12 repelling beads joined by 11 springs into a tree

Classical beads a to l move in three dimensions. Each of the springs ab, bc, bf, bg, bh, bi, bj, bk, bl, cd, de has the energy r²/2, and each of the 66 pairs of beads adds −ln r, r being their distance. Springs can cross. Enclose the lowest energy E₀.

Bounds are rounded outwards (lower ones down, upper ones up), the best c down, and energies in other dimensions up. Unless stated otherwise, gaps come from the printed bounds, and shares of the gap are rounded so that they add up.

For any w > 0, −ln r ≥ m(w) − wr²/2 with m = (1 + ln w)/2, and equality at w = 1/r². Giving each pair a weight w leaves Σ m(w) plus a quadratic form in the positions, with the matrix Ω = L − L(w), where L is the springs' graph Laplacian and L(w) that of the weights. So Ω ⪰ 0 proves E₀ ≥ Σ m(w).

Equal weights. The degrees are 1, 9, 2, 2, 1, 1, 1, 1, 1, 1, 1, 1, and det(λ − L) = λ(λ − 1)⁷(λ⁴ − 15λ³ + 56λ² − 62λ + 12). Its lowest nonzero root, 0.2438, must cover the eigenvalue 12w of L(w), so w = 0.02031 (rounded down) and E₀ ≥ −95.59.

Paths. There are 11, 38, 9, 8 pairs at graph distances D = 1, 2, 3, 4. Try w = c/D². By Cauchy–Schwarz a pair's r² is at most D times the sum of r² along a shortest path, so it loads each spring there by c/D, shared equally among such paths. The loads, divided by c, are
bc: 1 + 9/2 + 9/3 + 8/4 = 10.5
cd: 1 + 2/2 + 9/3 + 8/4 = 7
ab bf bg bh bi bj bk bl: 1 + 8/2 + 1/3 + 1/4 = 5.5833
de: 1 + 1/2 + 1/3 + 8/4 = 3.8333
Loads up to 1 keep Ω ⪰ 0, so c ≈ 0.09524. The unrounded c gives m ≈ −0.6757, −1.3688, −1.7743, −2.0620 and E₀ ≥ −91.92. Testing Ω directly allows c = 0.1565, for −75.53.

Free weights. E is convex in the Gram matrix of the beads, so its minimum in 11 dimensions is easy to find, and its unrounded distances give the best w, here rounded down.
pairs | D | r | w | m | r in 3D
ab bf bg bh bi bj bk bl | 1 | 2.249 | 0.197 | −0.3123 | 2.11–2.35
bc | 1 | 3.866 | 0.0669 | −0.8523 | 3.95
cd | 1 | 2.735 | 0.133 | −0.5087 | 2.76
de | 1 | 1.760 | 0.322 | −0.0666 | 1.77
ac cf cg ch ci cj ck cl | 2 | 4.901 | 0.0416 | −1.0898 | 4.00–5.93
af ag ah ai aj ak al fg fh fi fj fk fl gh gi gj gk gl hi hj hk hl ij ik il jk jl kl | 2 | 3.309 | 0.0913 | −0.6968 | 2.45–4.10
bd | 2 | 6.601 | 0.0229 | −1.3883 | 6.70
ce | 2 | 4.495 | 0.0494 | −1.0039 | 4.52
ad df dg dh di dj dk dl | 3 | 7.449 | 0.018 | −1.5087 | 6.53–8.62
be | 3 | 8.361 | 0.0143 | −1.6237 | 8.47
ae ef eg eh ei ej ek el | 4 | 9.146 | 0.0119 | −1.7156 | 8.22–10.36
Ω has the diagonal 0.092, 7.32, 1.418, 1.378, 0.519, 0.092, 0.092, 0.092, 0.092, 0.092, 0.092, 0.092, and exact elimination finds only the positive pivots 0.09, 0.341, 0.442, 0.533, 0.0008, 0.0009, 0.0009, 0.0009, 0.0008, 0.0007, 0.0006. So E₀ ≥ −61.97. Weights of 14 digits (0.01 s) give −61.92, and with the best of 150 descents in 3D,
−61.92 ≤ E₀ ≤ −60.07.

Relative to the spring energy, which the virial theorem fixes at 33, the gap is 108% with equal weights, 97% with paths, 47% with the best c and 5.6% with free weights. The relaxed optimum spans 8 dimensions (numerically), with Σx² = 113, 5.47, 5.47, 5.47, 5.47, 5.47, 5.47, 5.47 along its principal axes. The trial has Σx² = 124, 14.7, 14.4. Of the gap, from unrounded values, 0.1% is the quadratic form Ω, and the tangents lose 99.9%, led by the rows of af (72.3%), ac (14.3%) and ad (7.2%). The best energies found in 1D (−47.32) and in 2D (−57.26) obey the same bound.